Two strictly correlated electrons in a power-law cloud with a dome-shaped core

In continuous three-dimensional space, two electrons have a density ρ that is the sum of a part ∝ (1 − r²/4)^(3/2) for r < 2, holding 1, and a part ∝ (1 + r²/36)⁻⁴, holding 1. Pairs at distance d repel with w = 1/d. V is the least mean repulsion of any plan, a joint distribution of the two positions with density ρ.

Bounds on the repulsion are rounded outwards (lower ones down, upper ones up). Gaps come from the printed numbers.

The distance is at most r₁ + r₂, with equality on opposite sides of the centre. Its mean is therefore at most ∫rρ ≈ 1·1.164 + 1·5.093 = 6.257, and as w is falling and convex, V ≥ w(∫rρ) ≥ 0.159. Placing the second electron at −r₁ gives V ≤ ∫ρ/(4r) ≤ 0.326. Convexity also makes it best to match small radii with large ones, since swapping partners brings two distances closer together whenever one pair has both larger radii. With N(r) the mean number within r, the optimal plan has N(r₁) = t and N(r₂) = 2 − t, for t uniform in (0, 1). The two radii meet at r = 1.72.

To bound its energy, cut t into K equal slices. Since w is convex, a pair's mean repulsion in a slice is at least w at its mean distance (Jensen), and at most the chord of w there, drawn across all distances that the positions' ranges allow (w at the least, if they are unbounded). For K = 5, with the chords from unrounded radii:
t | inner radius | outer radius | mean distance | repulsion ≥ | ≤
0 to 0.2 | 0 to 0.808 | 6.98 to ∞ | 0.5954 + 9.897 | 0.0953 | 0.1434
0.2 to 0.4 | 0.808 to 1.06 | 5.09 to 6.98 | 0.9397 + 5.934 | 0.1454 | 0.1490
0.4 to 0.6 | 1.06 to 1.26 | 3.84 to 5.09 | 1.16 + 4.44 | 0.1785 | 0.1816
0.6 to 0.8 | 1.26 to 1.46 | 2.70 to 3.84 | 1.363 + 3.275 | 0.2156 | 0.2203
0.8 to 1 | 1.46 to 1.72 | 1.72 to 2.70 | 1.5815 + 2.0997 | 0.2716 | 0.2788

Averaging over the slices, with the last upper bound standing for V in gap/V:
K | V ≥ | V ≤ | gap/V | time
1 | 0.159 | 0.583 | 232% | <0.01 s
2 | 0.175 | 0.244 | 38% | <0.01 s
5 | 0.18128 | 0.19462 | 7.3% | 0.02 s
20 | 0.18287 | 0.18443 | 0.85% | 0.03 s
100 | 0.183087 | 0.183251 | 0.090% | 0.2 s
500 | 0.1831106 | 0.1831310 | 0.011% | 0.8 s

The dual certificate is the Kantorovich potential u, with u′(r) = w′(r + f), where f is the partner's radius, and u(∞) = 0. Then u(r₁) + u(r₂) − w(d) is greatest on the plan, where it equals 0.383, so V = ∫ρu − 0.383. Uncertified values:
r | N(r) | f | w(r + f) | u(r) | u(f)
0.28 | 0.009 | 16.3 | 0.060 | 0.382 | 0.061
0.49 | 0.049 | 10.9 | 0.088 | 0.381 | 0.090
0.73 | 0.152 | 7.71 | 0.118 | 0.379 | 0.123
0.94 | 0.298 | 5.91 | 0.146 | 0.375 | 0.154
1.1 | 0.439 | 4.82 | 0.169 | 0.371 | 0.181
1.3 | 0.637 | 3.63 | 0.203 | 0.364 | 0.222
1.4 | 0.737 | 3.07 | 0.224 | 0.360 | 0.247
1.6 | 0.918 | 1.91 | 0.285 | 0.347 | 0.321
1.8 | 1.045 | 1.65 | 0.290 | 0.330 | 0.343
3.3 | 1.304 | 1.36 | 0.215 | 0.236 | 0.362
5.1 | 1.602 | 1.06 | 0.162 | 0.173 | 0.372
7.7 | 1.848 | 0.731 | 0.119 | 0.123 | 0.379